Bounds on ground-state correlations in the Kondo–Heisenberg model on the chain at n = 1/2

Spin-½ electrons move on an infinite one-dimensional lattice. Each site i also has a localized spin ½, labelled i′. The bonds are j–(j+1). Each site has two bonds.

  H = Σ_bonds [−t T_ij + J′ S_i′·S_j′] + Σ_sites J_K S_i·S_i′,

with T_ij = Σ_σ (c†_iσ c_jσ + h.c.), n_i = n_i↑ + n_i↓ and S_i the spin at i. Here t = 1, J′ = 2 and J_K = 0.5. There are n = 1/2 electrons per site, and e is the ground-state energy per site. What can be proved about ⟨S_0·S_0′⟩ and ⟨T_01⟩ and about other local means, in any ground state averaged over the translations and point symmetries of H?

Bounds and proved ranges are rounded outwards (lower ends down, upper ends up), and a tiny safety margin can shift even round values. Percentages and ratios come from the printed numbers.

Averaging also over spin rotations changes none of the means bounded here. The state's expectation values (moments) have the given density, and obey four more kinds of constraint. Minimizing and maximizing a mean over all symmetric moments that do so is a semidefinite program, whose dual certifies the range.

Positivity: ⟨O†O⟩ ≥ 0 for every O on one bond, and for all linear combinations of the following. Operators are taken from windows: those of radius 0 to 3, counted in bonds, around the site 0 hold 1, 3, 5 and 7 sites. The largest supplies c_i; {b_i, S_i′ c_i}. That of radius 2 supplies S_i; {n_i, n_i², S_i S_i′}; c_i c_i; c†_i c_j; c_i c_j; ñ_i c_j; S_i c_j; c†_i c_j c_j; S_i S_j; c†_i c_j c_k; ñ_i c_l. Here a pair i, j is a bond; a triple i, j, k is any three connected sites; l is two bonds from i; ñ_i = n_i − 1; b_iσ = (2n_i,−σ − 1)c_iσ. Adjoints and all spin components are included, and an index may be primed. These involve 721 moments and give e ≥ −1.8836.

Energy: a ground state lies below every trial state. Uncorrelated sites, filled at random so as to minimize just the on-site terms, have energy −0.1875. A Fermi sea among frozen local spins (hardly any net spin) gives e ≤ −1.4025. Matrix-product states of bond dimension 16, 40 and 100 give e ≤ −1.7533, −1.7808 and −1.7885. So the moments' energy is held below −1.7885.

Stationarity: ⟨[H, O]⟩ = 0 for every number-conserving O. A search among O of low degree gave eleven independent equations with no new moments, raising the bound to −1.8831.

Stability: the state is a ground state of H − μN for some chemical potential μ, so ⟨O†[H − μN, O]⟩ ≥ 0. This is imposed for linear combinations of one-site operators from the window of radius 2. Since μ is unknown, they have to conserve N. For Hermitian O it is the sum rule ⟨[O, [H, O]]⟩ ≥ 0, and with d_i = n_i↑ n_i↓ and X_ij = Σ_σ (c†_iσ c_jσ + h.c.) n_i,−σ:
  O = n_0 gives 2⟨T_01⟩ ≥ 0;
  O = d_0 gives 2⟨X_01⟩ ≥ 0;
  O = Sᶻ_0 gives −(1/3)⟨S_0·S_0′⟩ + 0.5⟨T_01⟩ ≥ 0.

The table has the proved ranges as constraints are added, and then as some are weakened again.
constraints | ⟨S_0·S_0′⟩ | ⟨T_01⟩ | seconds
single bonds and energy | −0.279 to 0.120 | 0.275 to 1.001 | 0.1
positivity and energy | −0.146 to 0.064 | 0.801 to 0.924 | 5
+ stationarity | −0.095 to 0.032 | 0.814 to 0.923 | 6
+ stability | −0.095 to 0.032 | 0.814 to 0.923 | 6
all four, with the mean-field ceiling −1.4025 | −0.242 to 0.097 | 0.411 to 0.924 | 6
no energy ceiling | −0.373 to 0.101 | −0.001 to 0.924 | 5
no energy ceiling and no stability | −0.375 to 0.126 | −0.924 to 0.924 | 5
For ⟨S_0·S_0′⟩, stationarity narrows the range by 40%. With no ceiling it is 3.7 times as wide, and there stability cuts 5.4% of the range. For ⟨T_01⟩, stationarity narrows the range by 11%. With no ceiling it is 8.5 times as wide, and there stability cuts 50% of the range.

With all constraints, and P_ij = c†_i↑ c†_i↓ c_j↓ c_j↑ + h.c., the proved ranges are these, beside uncertified values.
mean | bonds apart | proved range | best trial state | mean field
⟨d_0⟩ | 0 | 0.028 to 0.099 | 0.062 | 0.062
⟨T_01⟩ | 1 | 0.814 to 0.923 | 0.896 | 0.898
⟨T_02⟩ | 2 | 0.369 to 0.752 | 0.631 | 0.637
⟨T_03⟩ | 3 | −0.192 to 0.526 | 0.295 | 0.300
⟨S_0·S_0′⟩ | 0 | −0.095 to 0.032 | −0.020 | −0.009
⟨S_0′·S_1′⟩ | 1 | −0.477 to −0.425 | −0.442 | −0.250
⟨S_0·S_1⟩ | 1 | −0.108 to −0.026 | −0.076 | −0.076
⟨S_0′·S_2′⟩ | 2 | −0.048 to 0.250 | 0.180 | 0.250
⟨S_0·S_2⟩ | 2 | −0.114 to 0.025 | −0.038 | −0.038
⟨S_0′·S_3′⟩ | 3 | −0.427 to 0.250 | −0.147 | −0.250
⟨S_0·S_3⟩ | 3 | −0.177 to 0.142 | −0.009 | −0.009
⟨n_0 n_1⟩ | 1 | 0.098 to 0.263 | 0.149 | 0.149
⟨n_0 n_2⟩ | 2 | 0.076 to 0.352 | 0.199 | 0.199
⟨n_0 n_3⟩ | 3 | 0.067 to 0.408 | 0.238 | 0.239
⟨P_01⟩ | 1 | 0.018 to 0.181 | 0.100 | 0.101
⟨P_02⟩ | 2 | −0.068 to 0.180 | 0.049 | 0.050

The sign of the spin correlation is antiferromagnetic for ⟨S_0′·S_1′⟩ and ⟨S_0·S_1⟩, and left open for ⟨S_0·S_0′⟩, ⟨S_0′·S_2′⟩, ⟨S_0·S_2⟩, ⟨S_0′·S_3′⟩ and ⟨S_0·S_3⟩. The ranges prove, for instance, ⟨S_0·S_1⟩ > ⟨S_0′·S_1′⟩. They exclude the mean-field value of ⟨S_0′·S_1′⟩. The energy itself is known to 5.9% of the 1.6010 gained over the uncorrelated sites: −1.8831 ≤ e ≤ −1.7885.